Proving the ground-state spin of a seven-site cluster with 11 bonds as the repulsion varies

The seven sites have one orbital each, and the 11 bonds are 1–2–3–4–5–6, 1–6, 2–5, 3–5, 3–7, 4–7 and 5–7. The Hamiltonian is H = −t Σ hᵢⱼ + U Σ nᵢ↑nᵢ↓ + V Σ (nᵢ − 1)(nⱼ − 1), where hᵢⱼ = Σσ (c†ᵢσ cⱼσ + h.c.) hops along a bond. Here t = 1 and V = 2 on the bonds, so energies are in units of t.

E(S) is the finite model's lowest energy with eight electrons and total spin S. Which spin is lowest at each point of 2 ≤ U ≤ 6?

Lower bounds are rounded down, intervals where the spin is proved are rounded inwards, and those that contain a crossing outwards. Percentages come from the printed intervals.

The one-electron levels are −3.474, −1.372, −0.253, 0.576, 1, 1.287 and 2.237, so eight free electrons close a shell below a gap of 0.424. Values on a grid prove nothing in between, but each E is a minimum of functions linear in U, and so is concave. It therefore lies above the chord through any two lower bounds, between their points, and below the straight line ⟨H(U)⟩ of any one trial state, whose slope is that state's number of doubly occupied sites. The lower bounds below come from verified Cholesky factorizations (the numbers of multiplets are 490 for S = 0 and 588 for S = 1; 0.5 s in all), and the lines from the lowest state at each point, rounded upwards.

U | E(0) ≥ | line above E(0) | E(1) ≥ | line above E(1) | other spins ≥
2 | −9.6551 | −16.4116 + 3.3784U | −8.2966 | −13.5202 + 2.6119U | −5.3463
3.9 | −3.7010 | −14.4082 + 2.7455U | −3.6962 | −12.1087 + 2.1571U | −2.2094
4 | −3.4304 | −14.0944 + 2.6661U | −3.4823 | −11.9638 + 2.1205U | −2.0537
5 | −1.2648 | −10.0905 + 1.7652U | −1.5476 | −10.351 + 1.7607U | −0.5552
6 | 0.3522 | −8.7249 + 1.5129U | 0.0830 | −9.0447 + 1.5213U | 0.8397

The lines above E(0) from U = 2 and 3.9 meet at U ≈ 3.16543, at a height of −5.7175. The nearest rival chord, under E(1), is at −5.4748 there and clears both ends too, so S = 0 on that whole interval. Between U = 3.9 and 4, the chord under E(1) minus the line −14.4082 + 2.7455U above E(0) goes from 0.00455 to −0.0561, which gives S = 0 from 3.9 up to 3.9075. Between U = 4 and 3.9, the chord under E(0) minus the line −11.9638 + 2.1205U above E(1) goes from 0.0514 to −0.00715, which gives S = 1 from 4 down to 3.913. The points were chosen one at a time, each near the middle of a long stretch that was still open. Using every interval's chords and the lines from its two ends, they decide this much:

point added | proved | share of the range left open
2 and 6 | S = 0 on (2, 3.05); S = 1 on (5.73, 6) | 67%
4 | S = 0 on (2, 3.79); S = 1 on (3.95, 4.22) and (5.28, 6) | 31%
5 | S = 0 on (2, 3.79); S = 1 on (3.95, 6) | 4.0%
3.9 | S = 0 on (2, 3.9075); S = 1 on (3.9091, 6) | 0.040%

The singlet and the triplet cross somewhere in 3.9075 ≤ U ≤ 3.9091. At U = 3.9 their lines' slopes are 2.7455 and 2.1571, so raising U favours the triplet.